One hole at infinite repulsion on a graph of eight sites and twelve bonds

Seven electrons, at most one to a site, move with the hopping T for each spin, whose one-particle matrix is also called T. For this Hamiltonian H, enclose the lowest eigenvalue E₀, and compare it with the fully polarized states, for
  (a) T = (2c₁†c₂ + 2c₁†c₃ + c₁†c₄ + 2c₂†c₅ + 3c₃†c₄ + 2c₃†c₅ + 2c₄†c₆ + 2c₄†c₇ + 2c₅†c₇ + 2c₅†c₈ + c₆†c₈ + 2c₇†c₈ + h.c.)
  (b) T = (c₁†c₂ + 3c₁†c₃ + c₁†c₄ + c₂†c₅ + c₃†c₄ + c₃†c₅ + c₄†c₆ + c₄†c₇ + 3c₅†c₇ + c₅†c₈ + c₆†c₈ + c₇†c₈ + h.c.)
  (c) T = (c₁†c₂ + 3c₁†c₃ + c₁†c₄ + c₂†c₅ + 3c₃†c₄ + 3c₃†c₅ + c₄†c₆ + 3c₄†c₇ + 3c₅†c₇ + c₅†c₈ + c₆†c₈ + 3c₇†c₈ + h.c.)
  (d) T = (c₁†c₂ + c₁†c₃ + c₁†c₄ + 2c₂†c₅ + c₃†c₄ + 2c₃†c₅ + 2c₄†c₆ + 2c₄†c₇ + c₅†c₇ + c₅†c₈ + c₆†c₈ + c₇†c₈ + h.c.)

Bounds are rounded outwards (lower ones down, upper ones up). Percentages come from the rounded numbers as printed.

(a) Split a state by the hole's site. Each hop maps one part unitarily onto another, so by Cauchy–Schwarz the energy is at least that of one particle whose amplitudes are the parts' norms, with every hopping negative (Nagaoka). For a positive vector, the least ratio of image to vector bounds that matrix from below. The negative hoppings map (16, 13, 25, 25, 24, 11, 21, 16) to (−101, −80, −155, −155, −150, −66, −130, −101), so E₀ ≥ −101/16 = −6.3125.

Among polarized electrons the hole moves with −T. Here −T already has only negative hoppings, so a polarized state is a ground state. The amplitudes (6, 5, 9, 9, 9, 4, 8, 6) go to (−37, −30, −57, −57, −56, −24, −48, −38), and ⟨H⟩ = −2610/420 = −87/14 ≤ −6.2142.

Hence −6.3125 ≤ E₀ ≤ −6.2142, a gap of 1.6% of the trial energy's depth below the spectrum's mean (at 0). Numerically (uncertified) E₀ ≈ −6.2170, so the lower bound has 97% of the slack.

(b) The negative hoppings map (10, 5, 11, 8, 12, 4, 11, 6) to (−46, −22, −50, −36, −55, −14, −50, −27), so E₀ ≥ −23/5 = −4.6.

Here −T already has only negative hoppings, so a polarized state is a ground state. The amplitudes (6, 3, 7, 5, 8, 2, 7, 4) go to (−29, −14, −31, −22, −35, −9, −33, −17), and ⟨H⟩ = −1140/252 = −95/21 ≤ −4.5238.

Hence −4.6 ≤ E₀ ≤ −4.5238, a gap of 1.7% of the trial energy's depth below the spectrum's mean (at 0). Numerically E₀ ≈ −4.5303, so the lower bound has 91% of the slack.

(c) The negative hoppings map (8, 3, 14, 13, 13, 3, 14, 8) to (−58, −21, −102, −95, −95, −21, −102, −58), so E₀ ≥ −95/13 ≥ −7.3077.

Here −T already has only negative hoppings, so a polarized state is a ground state. The amplitudes (5, 2, 9, 8, 8, 2, 9, 5) go to (−37, −13, −63, −61, −61, −13, −63, −37), and ⟨H⟩ = −2532/348 = −211/29 ≤ −7.2758.

Hence −7.3077 ≤ E₀ ≤ −7.2758, a gap of 0.44% of the trial energy's depth below the spectrum's mean (at 0). Numerically E₀ ≈ −7.2834, so the lower bound has 76% of the slack.

(d) The negative hoppings map (13, 14, 19, 23, 23, 14, 19, 13) to (−56, −59, −82, −98, −98, −59, −82, −56), so E₀ ≥ −82/19 ≥ −4.3158.

Here −T already has only negative hoppings, so a polarized state is a ground state. The amplitudes (3, 3, 4, 5, 5, 3, 4, 3) go to (−12, −13, −18, −21, −21, −13, −18, −12), and ⟨H⟩ = −504/118 = −252/59 ≤ −4.2711.

Hence −4.3158 ≤ E₀ ≤ −4.2711, a gap of 1.0% of the trial energy's depth below the spectrum's mean (at 0). Numerically E₀ ≈ −4.2760, so the lower bound has 89% of the slack.